The critical coupling of a finite-range well in four dimensions

A particle in four dimensions has H = p² − λv, with ħ = 1, v = r(1 − r) for r < 1 and v = 0 beyond. Enclose the coupling λ₁ above which it has a negative level.

Bounds are rounded outwards (lower ones down, upper ones up), and β is rounded up. Gaps and percentages come from the rounded numbers as printed.

The lowest state f is radial. Here ∇²f = f″ + 3f′/r, with weight r³. At zero energy f ∝ 1/r² outside, so f′(1) = −2f(1). Let G invert f ↦ −∇²f; here Grⁿ = ((n + 4)/2 − rⁿ⁺²)/((n + 2)(n + 4)). Then 1/λ₁ is the top eigenvalue of the positive Birman–Schwinger operator K = Gv. The trace of K is (Gv)(0) = 1/6 − 1/8 = 1/24, so λ₁ ≥ 24.

For f > 0 and g = Kf, −∇²g = vf, so Barta's inequality and the Rayleigh quotient of g give inf f/g ≤ λ₁ ≤ ∫vfg/∫vg². Integrals use ∫rⁿ = 1/(n + 4) with the weight.

With f = 1, vf = r − r² and g = (1/120)h, where h = 5 − 8r³ + 5r⁴.
  (5 − 8r³ + 5r⁴)(f/g − 24) = 192r³ − 120r⁴ = r³(192 − 120r) ≥ 0
  ∫vfh = 1 − 5/6 − 1 + 13/9 − 1/2 = 1/9
  ∫vh² = 5 − 25/6 − 10 + 130/9 − 5 + 64/11 − 12 + 105/13 − 25/14 = 3488/9009
So λ₁ ≥ 24 and λ₁ ≤ 120·(1/9)/(3488/9009) = 15015/436 < 34.44.

By the trace, K's other eigenvalues are at most 1/24 − 436/15015 ≤ 0.013 = β. This f has ∫vf² = 1/5 − 1/6 = 1/30, and Temple's inequality for K gives λ₁ ≥ (∫vfg − β∫vf²)/(∫vg² − β∫vfg) = (1/1080 − 0.013·(1/30))/(109/4054050 − 0.013·(1/1080)) > 33.17.

So 33.17 ≤ λ₁ ≤ 34.44, a gap of 3.7% of λ₁ itself. Numerically (uncertified) λ₁ ≈ 34.161. On the same scale the lower bounds 24.00, 24.00 and 33.17 miss it by 30%, 30% and 2.9%, and the upper by 0.82%.